Lower bounds from smaller clusters, for a negative biexciton with hole mass 1 and electron masses 10, 1.5 and 1

Five point charges move in continuous three-dimensional space, with H = Σ pᵢ²/2mᵢ + Σᵢ<ⱼ qᵢqⱼ/rᵢⱼ and ħ = 1. Particles 1 to 5 have charges −1, −1, +1, +1, −1 and masses 10, 1.5, 1, 1, 1. E is the bottom of the spectrum, at zero total momentum, with identical particles symmetric in space. Labels such as 13 name groups of particles. Bound E by splitting H.

Bounds are rounded outwards (lower ones down, upper ones up). Gaps, and percentages of them, come from the printed numbers.

If H is split into pieces, E is at least the sum of their ground energies. An attraction −g/r with kinetic energy νk²/2, where the momentum k is conjugate to the separation, has the ground energy −g²/(2ν). An isolated pair has ν = 1/mᵢ + 1/mⱼ:
attracting pairs | g | ν | energy alone
13, 14 | 1 | 1.1 | −5/11
23, 24 | 1 | 5/3 | −0.3
35, 45 | 1 | 2 | −0.25

Drop the repulsions (12, 15, 25, 34) and divide each particle's kinetic energy equally among its attractions. Rounded down, the pairs get ν₁₃ = ν₁₄ = 0.3833; ν₂₃ = ν₂₄ = 2/3; ν₃₅ = ν₄₅ = 5/6, so E ≥ −½[2 × 1/0.3833 + 2 × 1/(2/3) + 2 × 1/(5/6)] ≥ −5.3090. Better, particle 1 gives 0.5 to 13 and 0.5 to 14; 2 gives 0.5 to 23 and 0.5 to 24; 3 gives 0.58 to 13, 0.29 to 23 and 0.13 to 35; 4 gives 0.58 to 14, 0.29 to 24 and 0.13 to 45; 5 gives 0.5 to 35 and 0.5 to 45. Then ν₁₃ = ν₁₄ = ν₃₅ = ν₄₅ = 0.63; ν₂₃ = ν₂₄ = 0.6233, and E ≥ −½[4 × 1/0.63 + 2 × 1/0.6233] ≥ −4.7790.

At zero total momentum p₁ can be eliminated, and any combination Σcₙpₙ with cⱼ − cᵢ = 1 (and c₁ = 0) is conjugate to the separation of i and j. A semidefinite program picks
k₁₃ = 0.31p₂ + p₃ + 0.16p₄ + 0.32p₅, ν₁₃ = 0.757
k₁₄ = 0.31p₂ + 0.16p₃ + p₄ + 0.32p₅, ν₁₄ = 0.757
k₂₃ = −0.57p₂ + 0.43p₃ − 0.1p₄ + 0.02p₅, ν₂₃ = 0.952
k₂₄ = −0.57p₂ − 0.1p₃ + 0.43p₄ + 0.02p₅, ν₂₄ = 0.952
k₃₅ = −0.02p₂ − 0.34p₃ + 0.08p₄ + 0.66p₅, ν₃₅ = 1.075
k₄₅ = −0.02p₂ + 0.08p₃ − 0.34p₄ + 0.66p₅, ν₄₅ = 1.075
To three decimals, Σνk² is 0.765p₂² + 1.093p₃² + 1.093p₄² + 1.092p₅² + 0.197p₂·p₃ + 0.197p₂·p₄ + 0.2p₂·p₅ + 0.204p₃·p₄ + 0.206p₃·p₅ + 0.206p₄·p₅, and twice the kinetic energy is 0.767p₂² + 1.1p₃² + 1.1p₄² + 1.1p₅² + 0.2p₂·p₃ + 0.2p₂·p₄ + 0.2p₂·p₅ + 0.2p₃·p₄ + 0.2p₃·p₅ + 0.2p₄·p₅. Unrounded, the latter minus the former is positive semidefinite. So E ≥ −½[2 × 1/0.757 + 2 × 1/0.952 + 2 × 1/1.075] ≥ −3.3017.

A triple can also keep part of a repulsion. Each takes a positive part of the kinetic form, which fixes its three ν (rounded here, with their shares of the isolated values; the rest of each is spent in triples that lack that pair). Its energy is at least inf (hφ)/φ for its Hamiltonian h and any φ > 0 (Barta). Here log φ is a polynomial of 255 terms in compactified distances, and Bernstein expansions verify the infimum. With optimized shares:
134: potential −0.32/r₁₃ − 0.32/r₁₄ + 0.36/r₃₄, with ν₁₃ = 0.2762 (25%), ν₁₄ = 0.2762 (25%), ν₃₄ = 0.0834 (4.2%). Its pair 13 alone would have −0.1854, and the triple is above −0.18749.
234: potential −0.29/r₂₃ − 0.29/r₂₄ + 0.36/r₃₄, with ν₂₃ = 0.4292 (26%), ν₂₄ = 0.4292 (26%), ν₃₄ < 0.0001. Its pair 23 alone would have −0.09797, and the triple is above −0.09830.
123 (and likewise 124): potential −0.36/r₁₃ − 0.45/r₂₃ + 0.5/r₁₂, with ν₁₃ = 0.3849 (35%), ν₂₃ = 0.6014 (36%), ν₁₂ = 0.0257 (3.4%). Its pair 13 alone would have −0.1684, and the triple is above −0.17016.
135 (and likewise 145): potential −0.32/r₁₃ − 0.47/r₃₅ + 0.5/r₁₅, with ν₁₃ = 0.3344 (30%), ν₃₅ = 0.7215 (36%), ν₁₅ = 0.0750 (6.8%). Its pair 13 alone would have −0.1531, and the triple is above −0.15544.
235 (and likewise 245): potential −0.26/r₂₃ − 0.3/r₃₅ + 0.5/r₂₅, with ν₂₃ = 0.3432 (21%), ν₃₅ = 0.4569 (23%), ν₂₅ = 0.0081 (0.49%). Its pair 35 alone would have −0.09849, and the triple is above −0.09872.
345: potential −0.23/r₃₅ − 0.23/r₄₅ + 0.28/r₃₄, with ν₃₅ = 0.4306 (22%), ν₄₅ = 0.4306 (22%), ν₃₄ = 0.0008 (0.040%). Its pair 35 alone would have −0.06143, and the triple is above −0.06199.
So E ≥ −0.18749 − 0.09830 − 2 × 0.17016 − 2 × 0.15544 − 2 × 0.09872 − 0.06199 ≥ −1.1965.

From above, 300 correlated Gaussians give E ≤ −0.7956, in ball arithmetic. Relative to that energy:
pieces | E ≥ | gap | seconds
pairs, equal shares | −5.3090 | 567% | –
pairs, tuned shares | −4.7790 | 501% | –
pairs, mixed momenta | −3.3017 | 315% | 0.03
triples | −1.1965 | 50% | 120
Thus −1.1965 ≤ E ≤ −0.7956, from the row for triples. Triples close 84% of the gap that pairs leave.

The rest is uncertified. The triples' own trial energies add up to −1.1848, so up to about 2.9% of their gap comes from bounding them, and the rest from the splitting. With the repulsions dropped, the best triples would give about −3.16. In the Gaussian state the repulsion is 0.340 (12), 0.190 (15), 0.159 (25) and 0.355 (34), or 42% of the pairs' gap of 2.5061. Each triple's mean in that state exceeds its bound. The last column is the loss, relative to |E|, of the best splitting without that triple and its copies.
triple | mean | excess, over all copies | loss without it
134 | −0.16163 | 0.02586 | 12%
234 | −0.05500 | 0.04330 | 9.4%
123 (×2) | −0.13620 | 0.06792 | 40%
135 (×2) | −0.12047 | 0.06994 | 29%
235 (×2) | −0.04130 | 0.11484 | 16%
345 | 0.01694 | 0.07893 | 6.0%

The relaxations' optimal ⟨1/r⟩, beside the Gaussian state's:
pairs | coupling | pairs' optimum | triples' optimum | Gaussians
12 | +1 | dropped | 0.13 | 0.340
13, 14 | −1 | 1.32 | 0.63 | 0.663
15 | +1 | dropped | 0.091 | 0.190
23, 24 | −1 | 1.05 | 0.39 | 0.440
25 | +1 | dropped | under 0.003 | 0.159
34 | +1 | dropped | 0.084 | 0.355
35, 45 | −1 | 0.930 | 0.32 | 0.215